Order of two Bloch levels at Γ in a rhombohedral lattice with space group R3m

A particle in the infinite continuum has H = −∇² + V, with

V = 0.1 C₁ + 0.2 C₂ + 0.1 C₃
C₁ = cos(x + z) + cos(y − z) + cos(x − y − z)
C₂ = sin(x + z) − sin(y − z) − sin(x − y − z)
C₃ = sin(x − 2z) − sin(y + 2z) − sin(x − y + 2z)

The coordinates are the phases bᵢ·r of the conventional cell's reciprocal basis, so ∇² = ∂x² + ∂x∂y + ∂y² + 0.75∂z², with energies in units of ħ²b₁²/2m. Reciprocal vectors G = (h, j, l) have integer entries with j + l − h divisible by 3, and |G|² = h² + hj + j² + 0.75l².

At Bloch vector k = (0, 0, 0), sector A is even under (x, y, z) → (−x + y, y, z) and (−y, −x, z). Sector B is odd under (−x + y, y, z) and (−y, −x, z). Bound their lowest levels, E_A and E_B, and Δ = E_B − E_A.

Bounds and percentage ranges are rounded outwards (lower limits down, upper ones up), and each term in a sum's upper bound is rounded up. Percentages, and bounds on Δ for this V, come from the printed numbers.

Term by term V ≥ −(0.1×3 + 0.2×3 + 0.1×3) = −1.2, and subdividing the cell proves V ≥ v = −0.949.

Sector A has symmetrized waves of kinetic energy 0, 1.75, 1.75, …, of which four are needed.

function | kinetic energy t | mean square
f₁ = 1 | 0 | 1
f₂ = cos(x + z) + cos(y − z) + cos(x − y − z) | 1.75 | 3/2
f₃ = sin(x + z) − sin(y − z) − sin(x − y − z) | 1.75 | 3/2
f₄ = sin(x − 2z) − sin(y + 2z) − sin(x − y + 2z) | 4 | 3/2

C₁f₁ = f₂
C₂f₁ = f₃
C₃f₁ = f₄
Vf₁ = 0.1 f₂ + 0.2 f₃ + 0.1 f₄

So f₁ has energy θ = 0, and squared couplings (after normalization) w₂ = 0.1²×(3/2) = 0.015, w₃ = 0.2²×(3/2) = 0.06 and w₄ = 0.1²×(3/2) = 0.015. Orthogonal to f₁, H ≥ t + v ≥ 1.75 − 0.949 = 0.801. By the Schur complement, any E below 0.801 with Σ w/(t + v − E) ≤ θ − E is a lower bound. At E = −0.09 the sum is 0.075/0.891 + 0.015/3.141 ≤ 0.0842 + 0.0048 = 0.0890, and θ − E = 0.09, so E_A ≥ −0.09. Temple's inequality, with variance Σw = 0.09 and the second level at least 0.801, gives 0 − 0.09/0.801 ≥ −0.113. V averages 0 in f₃, so f₁ + u f₃ has energy (0.6 u + 2.625 u²)/(1 + 1.5 u²), and u = −0.11 gives E_A ≤ −0.033.

Sector B starts at t = 3, 7.75, 7.75, …, of which four are needed.

function | t | mean square
g₁ = sin(2x − y) − sin(x − 2y) − sin(x + y) | 3 | 3/2
g₂ = cos(3x − 2y − z) − cos(3x − y + z) − cos(2x − 3y − z) + cos(2x + y + z) + cos(x − 3y + z) − cos(x + 2y − z) | 7.75 | 3
g₃ = sin(3x − 2y − z) + sin(3x − y + z) − sin(2x − 3y − z) − sin(2x + y + z) − sin(x − 3y + z) − sin(x + 2y − z) | 7.75 | 3
g₄ = cos(3x − 2y + 2z) − cos(3x − y − 2z) − cos(2x − 3y + 2z) + cos(2x + y − 2z) + cos(x − 3y − 2z) − cos(x + 2y + 2z) | 10 | 3

C₁g₁ = (1/2) g₃
C₂g₁ = (1/2) g₂
C₃g₁ = (1/2) g₄
Vg₁ = 0.1 g₂ + 0.05 g₃ + 0.05 g₄

Here θ = 3, and w₂ = 0.1²×2 = 0.02, w₃ = 0.05²×2 = 0.005 and w₄ = 0.05²×2 = 0.005. E must stay below 7.75 − 0.949 = 6.801. At E = 2.9926 the sum is 0.025/3.8084 + 0.005/6.0584 ≤ 0.00657 + 0.00083 = 0.00740, and θ − E = 0.0074, so E_B ≥ 2.9926. Temple's inequality, with variance Σw = 0.03, gives 3 − 0.03/3.801 ≥ 2.9921. V averages 0 in g₂, so g₁ + u g₂ has energy (3 + 0.4 u + 15.5 u²)/(1 + 2 u²), and u = −0.021 gives E_B ≤ 2.9958.

So far 3.0256 ≤ Δ ≤ 3.0858, which already puts A lower. Now let P project on a sector's n functions of least kinetic energy, listed above or not. Ritz's upper bound ignores the rest. Schur's lower bound keeps the couplings to them, but lowers V to −0.949 among them. Aronszajn's lowers W = V + 0.949 ≥ 0 to WP(PWP)⁻¹PW, and also bounds the second level, which Temple's inequality needs.

sector | n | Ritz (upper) | Schur | Aronszajn | Temple | (upper − best lower)/splitting | time
A | 1 | 0.000 | −0.090 | −0.082 | −0.113 | 2.7% | 5 ms
A | 3 | −0.0438 | −0.0521 | −0.0517 | −0.0591 | 0.26% | 5 ms
A | 8 | −0.05006 | −0.05025 | −0.05025 | −0.05077 | 0.0062% | 5 ms
A | 18 | −0.0502223 | −0.0502250 | −0.0502249 | −0.0502408 | 8.5×10⁻⁵% | 5 ms
B | 1 | 3.0000 | 2.9926 | 2.9926 | 2.9921 | 0.24% | 4 ms
B | 3 | 2.99470 | 2.99379 | 2.99379 | 2.99352 | 0.030% | 4 ms
B | 7 | 2.9939208 | 2.9939135 | 2.9939136 | 2.9939062 | 0.00024% | 4 ms

Hence 3.0441359 ≤ Δ ≤ 3.0441457, and A is lower. Among all the levels at this k (uncertified), E_A is band 1.

First-order perturbation theory gives Δ = 3. Second order gives 0 − 0.075/1.75 − 0.015/4 ≈ −0.046607 for A, which is provably too high, by about 0.12% of |Δ|. For B it gives 3 − 0.025/4.75 − 0.005/7 ≈ 2.994023, which is provably too high, by 0.0033% to 0.0036% of |Δ|.

By Hellmann–Feynman, ⟨C⟩ is a level's slope in that term's amplitude. Every term has mean 0 in f₁ and g₁. The means in the converged states are uncertified, and the last column is proved.

term | mean in state A | in state B | Δ without the term
C₁ | −0.21 | −0.02 | [3.03, 3.04]
C₂ | −0.36 | −0.04 | [3.01, 3.02]
C₃ | −0.12 | −0.02 | [3.03, 3.04]